Free energy of the five-state Potts antiferromagnet on the square lattice

The infinite square lattice has a site at each integer (x,y). Bonds join sites that differ by (1,0) or (0,1). Each site has one of the colours a, b, c, d, e, and δᵢⱼ is 1 for equal colours and 0 otherwise. The Boltzmann weight has a factor (1/8)^δᵢⱼ for each bond. Z sums these weights on a box of N sites with free boundaries. Bound p = lim (ln Z)/N, which is −βf per site.

Bounds are rounded outwards (lower ones down, upper ones up). Gaps and percentages come from the printed numbers.

Label sublattices by x + y mod 2, and give the states a, b, c, d, e independent probabilities (1/89, 1/89, 29/89, 29/89, 29/89) on sublattice 0; (13/29, 13/29, 1/29, 1/29, 1/29) on sublattice 1. By Gibbs–Bogoliubov, p is at least any state's entropy plus its mean log weight, here 1.13235 + 0.08756 ln(1/8), so p ≥ 0.9502.

Order the sites by y, then x, and write the weight as a product of one factor W per site, which depends on that site and on a few earlier ones, its shield. Summing over the last site turns its W into a number R(shield), and so on backwards, so each site multiplies Z by between min R and max R. Moving a positive factor from some sites in one W to their translates in another leaves p unchanged, and can make R more even. Site 0 is the origin, and its shield is the first k of 1, 2, … = (−1,0), (0,−1), (1,−1), (2,−1), (3,−1), (−2,0), (4,−1), (−3,0). Shield states are listed up to permuting the colours.

With nothing moved, only the sites that interact with site 0 matter.
W = (1/8)^(δ₀₁ + δ₀₂), so R(aa) = 1/64 + 4 = 257/64, R(ab) = 2×1/8 + 3 = 13/4.
Hence 13/4 ≤ e^p ≤ 257/64, and 1.178 ≤ p ≤ 1.391.

At k = 3, move factors from 1,2 to 0,3.
W = (1/8)^(δ₀₁ + δ₀₂) · (11/9)^(δ₀₃ − δ₁₂), so R(aaa) = 1/64 + 4×9/11 = 2315/704, R(aab) = 9/704 + 1 + 3×9/11 = 2441/704, R(aba) = R(abb) = 11/72 + 1/8 + 3 = 59/18, R(abc) = 2×1/8 + 11/9 + 2 = 125/36.
Hence 59/18 ≤ e^p ≤ 125/36, and 1.187 ≤ p ≤ 1.245.

At k = 4, move factors from 1,2 to 0,3; 1,3 to 0,4 and 2,3 to 1,0.
W = (1/8)^(δ₀₁ + δ₀₂) · (5/4)^(δ₀₃ − δ₁₂) · (23/24)^(δ₀₄ − δ₁₃) · (24/25)^(δ₀₁ − δ₂₃), so R(aaaa) = 0.0156 + 4×0.8696 = 3.494, R(aaab) = 3.458, R(aaba) = 3.412, R(aabb) = 3.370, R(aabc) = 3.379, R(abaa) = 3.411, R(abab) = 3.412, R(abac) = 3.374, R(abba) = 3.408, R(abbb) = 3.406, R(abbc) = 0.12500 + 0.16276 + 0.99826 + 2×1.04167 ≈ 3.369, R(abca) = 3.490, R(abcb) = 3.490, R(abcc) = 3.443, R(abcd) = 3.453.
Hence, rounding outwards, 3.369 ≤ e^p ≤ 3.494, and 1.214 ≤ p ≤ 1.252.

Next, arbitrary moved factors are optimized for each side separately, the lower one by a local search. The upper bound is then the Markov entropy decomposition, which replaces the entropy per site by that of a site given its shield. Gaps are relative to Δ = p − 0.7777, the gain over uniformly random states, which is 0.455 at the midpoint of the best bounds.
k | shield states | p ≥ | p ≤ | gap/Δ | time
2 | 2 | 1.178 | 1.391 | 47% | 0.06 s
3 | 5 | 1.187 | 1.244 | 13% | 0.07 s
4 | 15 | 1.227 | 1.242 | 3.3% | 0.07 s
5 | 52 | 1.227 | 1.242 | 3.3% | 0.1 s
6 | 202 | 1.2308 | 1.2343 | 0.77% | 0.2 s
7 | 855 | 1.2309 | 1.2341 | 0.70% | 0.4 s
8 | 3,845 | 1.23258 | 1.23343 | 0.19% | 4 s

Adding (−2,0) at k = 6 divides the gap by 4.3, while adding (3,−1) at k = 5 doesn't change it to the digits shown. The Bethe approximation, 1.2247, lies 1.7% of Δ below the best lower bound. At k = 6, the upper bound is 1.391 with nothing moved, no better with one-site factors, 1.2372 with pairs, 1.2345 with triples and 1.2343 with four-site factors, as with all factors.

The local distribution that attains the k = 8 upper bound has, uncertified, ⟨δᵢⱼ⟩ = 0.027, against 0.044 in the product state. With the weight (1/8)^(δᵢⱼ) changed to w^(δᵢⱼ), w = 5/44 gives p ≤ 1.22849 and w = 11/80 gives p ≤ 1.23888. As p is convex in ln w, with slope 2⟨δᵢⱼ⟩, chords to p ≥ 1.23258 prove 0.021 ≤ ⟨δᵢⱼ⟩ ≤ 0.034, averaged over bonds. For the entropy s = p − 2⟨δᵢⱼ⟩ ln(1/8) that means 1.319 ≤ s ≤ 1.375, out of ln 5 = 1.609.